Temple's bound for an electron and 7 charges in a centred octahedron

Centre 1 (charge 3) is at the origin; centres 2–7 (charge −0.5) are 2 from the origin along ±x, ±y and ±z. They are held fixed. An electron in ℝ³, at distances r₁, …, r₇ from them, has H = −½Δ − 3/r₁ + 0.5/r₂ + … + 0.5/r₇ in atomic units. We enclose its ground energy E from a trial function's mean ⟨H⟩ and variance σ².

Bounds are rounded outwards (lower ones down, upper ones up), and gaps come from the printed numbers. Each basis's ⟨H⟩ and Eckart's numerator are rounded up, and ρ and Eckart's denominator down.

The point group Oh makes the sites within {2–7} equivalent. The distances, which the sums use unrounded, are
site | to 1 | to 2 | to 3 | to 4 | to 5 | to 6 | to 7 | others' charge/distance, summed | ⟨H⟩ in its 1s orbital
1 | 0 | 2 | 2 | 2 | 2 | 2 | 2 | −1.50 | −3.00
2 | 2 | 0 | 2.83 | 2.83 | 2.83 | 2.83 | 4 | 0.668 | –

The ground state has no node, so the group leaves it unchanged, and all trial functions below are invariant too. If ρ is at most the next level of that symmetry, then ⟨(H−E)(H−ρ)⟩ ≥ 0, so E ≥ ⟨H⟩ − σ²/(ρ − ⟨H⟩) once ⟨H⟩ < ρ. Birman–Schwinger with N Sturmian shells on each of the 7 sites and a bounded tail certifies these floors under the first three such levels:
N | lowest | second | third | time
2 | −4.47 | −0.513 | −0.501 | 10 ms
4 | −3.87 | −0.187 | −0.181 | 20 ms
6 | −3.44 | −0.0978 | −0.0919 | 30 ms
8 | −3.26 | −0.0619 | −0.0556 | 50 ms
12 | −3.11 | −0.0341 | −0.0267 | 0.2 s
20 | −3.036 | −0.01798 | −0.01021 | 3.0 s
So take ρ = −0.018.

As a first trial function u, add up
e^(−0.6r₁²) + 10e^(−3r₁²) + 10e^(−20r₁²).
With T = −½Δ and V = T − H, normalized u has ⟨T⟩ = 4.81, ⟨V⟩ = 7.73, ‖Tu‖² = 79.0, 2⟨Tu,Vu⟩ = 181.1 and ⟨V²⟩ = 133.7. So ⟨H⟩ is in [−2.93, −2.92] and σ² = ‖Hu‖² − ⟨H⟩² ≈ 79.0 − 181.1 + 133.7 − 8.5, from unrounded integrals, is at most 23.1, which gives E ≥ −2.93 − 23.1/2.902 ≥ −10.9.

Now give each site Gaussians with exponents 0.15×2.5ʲ, j = 0–31 for s, 1–10 for p, 1–6 for d and 2–4 for f, and keep their combinations of that symmetry; the interval integrals take 5.4 s. Temple uses the Ritz vector, and Lehmann's bound is Temple's maximized over the basis, which grows in j or in angular momentum, whichever gives the smaller σ². The split is the percentage of σ² within 0.05 of a site, from 0.05 to 0.5, and beyond 0.5 (uncertified).
basis | size | ⟨H⟩ | σ² ≤ | split | Temple | Lehmann | its gap/(−E)
s, j≤3 | 8 | −2.432 | 18.3 | 40/53/7 | −10.02 | −4.81 | 79%
s, j≤6 | 14 | −2.980 | 16.8 | 88/12/<1 | −8.66 | −4.60 | 54%
s, j≤10 | 22 | −2.999 | 3.51 | 100/<1/<1 | −4.18 | −3.72 | 24%
s, j≤15 | 32 | −3.000 | 0.370 | 100/<1/<1 | −3.13 | −3.12 | 4.0%
s, j≤20 | 42 | −3.0000 | 0.0385 | 98/1/1 | −3.013 | −3.013 | 0.43%
s, j≤25 | 52 | −3.00009 | 0.00444 | 86/4/10 | −3.0016 | −3.0016 | 0.050%
s, j≤31 | 64 | −3.000090 | 0.000905 | 31/20/49 | −3.00040 | −3.00036 | 0.0090%
sp, j≤31 | 74 | −3.000114 | 0.000581 | 44/11/45 | −3.00031 | −3.00030 | 0.0062%
spd, j≤31 | 80 | −3.000122 | 0.000450 | 56/9/35 | −3.00028 | −3.00027 | 0.0049%
spdf, j≤31 | 83 | −3.000124 | 0.000458 | 58/12/30 | −3.00028 | −3.00027 | 0.0049%
In the last row Temple's bound is 0.000458/2.98 ≈ 0.00015 under ⟨H⟩, and beats the Sturmian floor −3.036.

Raising the top exponent from 139698 to 1.4×10⁷ divides σ² by 9.6 and lifts Temple's bound by 0.12, while the unrounded ⟨H⟩ moves by 1×10⁻⁷. A missing cusp costs variance in proportion to (charge × ψ)² at the site. The best ψ has |ψ| = 2.9 at {1} and |ψ| = 0.0058 at {2–7}, which, counting every site, predicts shares of 100% and <1%; within 0.05 of the sites, the row s, j≤15 has 100% and <1%. In the row s, j≤3, Lehmann's vector cuts Temple's error, measured from −3.000124, 3.9-fold although only 20% of it is the wanted state; 66% is the last row's second Ritz state, at 0.0780.

Leaving out some of the 83 functions moves the two unrounded bounds as follows:
left out | ⟨H⟩ rises by | Lehmann falls by
j>10 | 9.3×10⁻⁵ | 0.71
exponents up to 0.375 | 4.2×10⁻⁵ | 6.4×10⁻⁵
p | 1.8×10⁻⁵ | 4.6×10⁻⁵
d | 9.4×10⁻⁶ | 2.8×10⁻⁵
f | 1.7×10⁻⁶ | 3.9×10⁻⁶
those on {1} | 1.4 | 1.8
those on {2–7} | 6.9×10⁻⁵ | 0.00016

With ρ = −0.513 from N = 2, Temple's last gap would be 0.00018 in place of 0.00015. Lehmann's method can't use the third floor, −0.0103, as the second Ritz value, 0.07795, isn't clearly under it. By Eckart's inequality, at most (⟨H⟩ − E)/(ρ − E) ≤ 0.00015/2.98 ≤ 5.1×10⁻⁵ of the last Ritz vector's squared norm lies outside the true state. Altogether −3.00027 ≤ E ≤ −3.000124.